A one-dimensional cluster A₂BC with contact forces

The real line holds two bosons A of mass 4, one particle B of mass 1 and one particle C of mass 2. H = Σpᵢ²/2mᵢ + Σgᵢⱼδ(xᵢ − xⱼ) over six pairs (ħ = 1), where g(AA) = −1, g(AB) = −1, g(AC) = −1 and g(BC) = −2. Is A₂BC stable, and where is the bottom E of its spectrum?

Decimal bounds, including those on the margin of stability, are rounded outwards (lower ones down, upper ones up). Percentages come from the printed bounds.

A pair of reduced mass μ has the cusp exp(−κ|x|), with κ = −μg: κ(AA) = 1 × 2 = 2, κ(AB) = 1 × 4/5 = 4/5, κ(AC) = 1 × 4/3 = 4/3 and κ(BC) = 2 × 2/3 = 4/3. So A₂ is bound at −½ × 2 × 1 = −1, AB is bound at −½ × 4/5 × 1 = −2/5, AC is bound at −½ × 4/3 × 1 = −2/3 and BC is bound at −½ × 4/3 × 2 = −4/3.

Hall–Post: the internal kinetic energy is the sum of the pairs' relative ones with weights (mᵢ + mⱼ)/11, and each weight divides that pair's energy. That gives E ≥ −1/(8/11) − 2 × (2/5)/(5/11) − 2 × (2/3)/(6/11) − (4/3)/(3/11) = −6281/600 ≥ −10.4684.

Barta: E is at least the least Hψ/ψ of any positive ψ. The product ψ of the six cusps cancels every δ, and decays in each gap at the rate a = Σκ of the pairs spanning it. With vᵢ = −∂ᵢ ln ψ/mᵢ, the six orderings up to reflection have
ordering | a | v | Hψ/ψ = −Σ½mv² | probability
AABC | 62/15, 64/15, 4 | −31/30, −1/30, 4/15, 2 | −961/450 − 1/450 − 8/225 − 4 = −463/75 | 0.1649
AACB | 62/15, 64/15, 44/15 | −31/30, −1/30, 2/3, 44/15 | −961/450 − 1/450 − 4/9 − 968/225 = −1549/225 | 0.2249
ABAC | 62/15, 82/15, 4 | −31/30, −4/3, 11/30, 2 | −961/450 − 8/9 − 121/450 − 4 = −547/75 | 0.1287
ABCA | 62/15, 82/15, 62/15 | −31/30, −4/3, 2/3, 31/30 | −961/450 − 8/9 − 4/9 − 961/450 = −1261/225 | 0.1246
ACAB | 62/15, 82/15, 44/15 | −31/30, −2/3, 19/30, 44/15 | −961/450 − 4/9 − 361/450 − 968/225 = −1729/225 | 0.1755
BAAC | 44/15, 82/15, 4 | −44/15, −19/30, 11/30, 2 | −968/225 − 361/450 − 121/450 − 4 = −703/75 | 0.1814
The least value, in BAAC, proves E ≥ −703/75 ≥ −9.3734. The probabilities go as 1/Πa, and averaging with their unrounded values gives E ≤ −7.2521.

The v need not be a gradient. Squaring ∂ᵢ + mᵢvᵢ proves E ≥ −max Σ½mv² whenever the separation speeds of two neighbours, before and after their exchange, add up to at least −2g: 2 for AA, 2 for AB, 2 for AC and 4 for BC. The optimum rounds to this, with v reversed and negated in mirror images.
ordering | v | Σ½mv²
AABC | −1.1, −0.1, 0.41, 2.2 | 7.36405
AACB | −1.07, −0.07, 0.77, 2.98 | 7.3327
ABAC | −1.15, −1.05, 0.44, 1.93 | 7.30835
ABCA | −1.24, −1.3, 0.7, 1.21 | 7.3384
ACAB | −1.11, −0.49, 0.67, 2.73 | 7.32855
BAAC | −2.52, −0.62, 0.38, 1.76 | 7.3304
In BAAC, for instance, BA has 1.9 + 0.1 = 2 with ABAC, AA has 2 × 1 = 2 and AC has 1.38 + 0.62 = 2 with BACA. Hence E ≥ −7.36405.

For an upper bound, let the rate in a gap depend freely on the two groups that it separates: a = 4.4 for A–ABC, 2.8 for B–A₂C, 3.9 for C–A₂B, 4.4 for A₂–BC and 5.5 for AB–AC.
ordering | probability, rounded to sum to 1 | v | Σ½mv² | contacts Σga
AABC | 0.1594 | −1.1, 0, 0.5, 1.95 | 6.348 | −4.4 − 4.4 − 7.8 = −16.6
AACB | 0.2220 | −1.1, 0, 0.8, 2.8 | 6.980 | −4.4 − 4.4 − 5.6 = −14.4
ABAC | 0.1275 | −1.1, −1.1, 0.4, 1.95 | 7.148 | −4.4 − 5.5 − 3.9 = −13.8
ABCA | 0.1131 | −1.1, −1.1, 0.55, 1.1 | 5.748 | −4.4 − 11 − 4.4 = −19.8
ACAB | 0.1776 | −1.1, −0.55, 0.675, 2.8 | 7.554 | −4.4 − 5.5 − 2.8 = −12.7
BAAC | 0.2004 | −2.8, −0.675, 0.4, 1.95 | 8.954 | −2.8 − 5.5 − 3.9 = −12.2
The unrounded entries give E ≤ −7.2830, and sums of 3, 8 and 24 such functions, with identical particles told apart and then symmetrized, give −7.2900, −7.3017 and −7.3040 (1.1 s).

Against E ≤ −7.3040, relative gaps are 43% for Hall–Post, 28% for Barta and 0.41% for the unrounded v, whose bound is −7.3336 (20 ms). Uncertified, the optimum's multipliers (and the trial state) give probability 0.217 (0.218) to AACB, 0.229 (0.212) to BAAC and 0.181 (0.179) to ACAB, the trial state's three likeliest orderings, while ⟨δ⟩ is 2.72 (2.75) for AA, 1.78 (1.76) for AB, 2.27 (2.27) for AC and 1.92 (1.89) for BC.

The same bound on the fragments gives thresholds of at least −3.1640 for A + ABC, at least −3.0991 for B + A₂C, at least −2.3385 for C + A₂B, −7/3 for A₂ + BC and −16/15 for AB + AC. So A₂BC is stable, by at least 4.1400, or about 57% of |E|.